The 3sσ level of CH⁶⁺ at R = 4 bohr

An electron in ℝ³ has H = −½Δ − 6/r_A − 1/r_B in atomic units, with A and B fixed 4 apart. In ξ = (r_A+r_B)/4 and η = (r_B−r_A)/4, 3sσ has axial angular momentum m = 0, 2 nodes in ξ and no node in η. We enclose the 3sσ eigenvalue E.

Bounds are rounded outwards (lower ones down, upper ones up). Gaps and percentages come from the printed numbers, unless stated otherwise.

At R = 0 the level is the 3s state of charge 7, at −49/18. At large R, 3sσ becomes A's n = 3 parabolic state with n₁ = 2, n₂ = 0, at −2. The multipole series −2 − 1/R + 3/(2R²) − 2/R³ estimates −2.1875, without proof.

With E = −(1/8)p², 2r_Ar_B(H−E) splits into
X = −∂(ξ²−1)∂ + p²(ξ²−1) − 28ξ on ξ > 1 and Y = −∂(1−η²)∂ + p²(1−η²) − 20η on |η| < 1.
Let α be X's third eigenvalue, and β Y's lowest. Both grow with p, and they cancel at the p of 3sσ. So any p and λ with α ≥ λ ≥ −β prove E ≥ −(1/8)p², and the reverse inequalities prove the reverse.

For a lower bound take p = 4.2 and λ = 10.6, and put ν = 28/2p = 10/3 and x = 8.4(ξ−1). Expand in Laguerre functions, f = e^(−x/2) Σ cₖLₖ(x). X is the diagonal 16.8(k+1/2) − ν(ν−1) − 28, plus D†D with D = x d/dx + x/2 − 7/3. D†D is a sum of squares that link neighbouring k. Dropping the squares that reach k ≥ 4 can only lower X − 10.6. It leaves a diagonal tail ≥ 29.2 and this form, exact in the proof and rounded here:
−37.98c₀² − 21.18c₁² − 4.378c₂² + 12.42c₃² + (2.333c₀ + c₁)² + (1.333c₁ + 2c₂)² + (0.3333c₂ + 3c₃)².
Gaussian elimination, here and below on the exact form, gives the pivots −32.5 (c₀), −18.2 (c₁), 0.123 (c₂), 13.3 (c₃). Each negative one counts an eigenvalue under λ, and with 2 negative pivots, α ≥ 10.6.

On series Σ (2l+1)uₗPₗ(η) of Legendre polynomials, Y + 10.6 has the form Σ [(2l+1)(l²+l−9.4)uₗ² + 20(l+1)(uₗ−uₗ₊₁)² + 17.64(l+1)(l+2)(uₗ−uₗ₊₂)²/(2l+3)]. Dropping the squares that reach l ≥ 6 leaves a tail ≥ 32.6 and this symmetric 6×6 band matrix:
l | diagonal | to l+1 | to l+2 | pivot
0 | 22.36 | −20 | −11.76 | 22.4
1 | 58.97 | −40 | −21.17 | 41.1
2 | 125 | −60 | −30.24 | 56.7
3 | 218.6 | −80 | −39.2 | 77.1
4 | 305.6 | −100 | – | 83.9
5 | 365.8 | – | – | 25.3
With no negative pivot, β ≥ −10.6 and E ≥ −(1/8)(4.2)² ≥ −2.205.

For an upper bound keep every square, but set the coefficients with k ≥ 4 or l ≥ 6 to zero, which can only raise α and β. At p = 4.16, λ = 10.2 and ν = 175/52, X − 10.2 gives
−37.84c₀² − 21.20c₁² − 4.560c₂² + 12.08c₃² + (2.365c₀ + c₁)² + (1.365c₁ + 2c₂)² + (0.3654c₂ + 3c₃)² + (−0.6346c₃)²,
with pivots −32.2 (c₀), −18.2 (c₁), −0.0163 (c₂), 95.0 (c₃), so α < 10.2. Y + 10.2 gives Σ [(2l+1)(l²+l−9.8)uₗ² + 20(l+1)(uₗ−uₗ₊₁)² + 17.3056(l+1)(l+2)(uₗ−uₗ₊₂)²/(2l+3)], which is about −32 at (u₀, u₁, u₂, u₃, u₄, u₅) = (14, 11, 7, 4, 2, 1). So β < −10.2 and E < −2.163.

Keeping N Laguerre and L Legendre terms, and tuning p, gives these bounds on E. The spreads are the distances between the two bounds on α, and on β, at the true p.
N | L | α spread | β spread | lower | upper | gap/(−E) | time
0 | 0 | – | – | −3.44 | none | – | 6 ms
4 | 2 | 0.001 | 17 | −2.88 | −1.69 | 55% | 6 ms
4 | 4 | 0.001 | 4 | −2.44 | −2.12 | 15% | 6 ms
4 | 6 | 0.001 | 0.3 | −2.198 | −2.178 | 0.92% | 6 ms
4 | 8 | 0.001 | 0.004 | −2.18129 | −2.18091 | 0.017% | 6 ms
5 | 10 | 2×10⁻⁵ | 3×10⁻⁵ | −2.1809685 | −2.1809652 | 0.00015% | 7 ms
6 | 12 | 6×10⁻⁷ | 7×10⁻⁸ | −2.180965834 | −2.180965785 | 2.2×10⁻⁶% | 7 ms
The first row, with no squares, solves 10p + 14/p − 196/p² = 48. With long cuts but one whole group of squares omitted, the bound is −2.49 without D†D (14% too low), −2.49 without p²(1−η²) (14% too low) and −2.35 without 20(1−η) (7.8% too low). The estimate −2.1875 was 0.30% too low.

Uncertified, the eigenfunctions of X and Y for 3sσ have ⟨ξ⟩ = 1.558, ⟨ξ²⟩ = 2.636, ⟨η⟩ = 0.898 and ⟨η²⟩ = 0.816. So ⟨1/r_A⟩ = (1/2)(1.558 + 0.898)/(2.636 − 0.816) = 0.675, ⟨1/r_B⟩ = (1/2)(1.558 − 0.898)/(2.636 − 0.816) = 0.181. Their unrounded values give ⟨−½Δ⟩ = 2.05 and, by the virial theorem, dE/dR = 0.033.

Changing the number of η nodes from 0, cuts that reach a gap of 0.01% before rounding give:
level | ξ, η nodes | p | N | L | E
3sσ | 2, 0 | 4.2 | 4 | 9 | [−2.1811, −2.1809]
4pσ | 2, 1 | 3.2 | 5 | 9 | [−1.3092, −1.3090]
5dσ | 2, 2 | 2.7 | 5 | 10 | [−0.91388, −0.91386]
6fσ | 2, 3 | 2.4 | 6 | 10 | [−0.71449, −0.71446]
7gσ | 2, 4 | 2.1 | 7 | 10 | [−0.56038, −0.56032]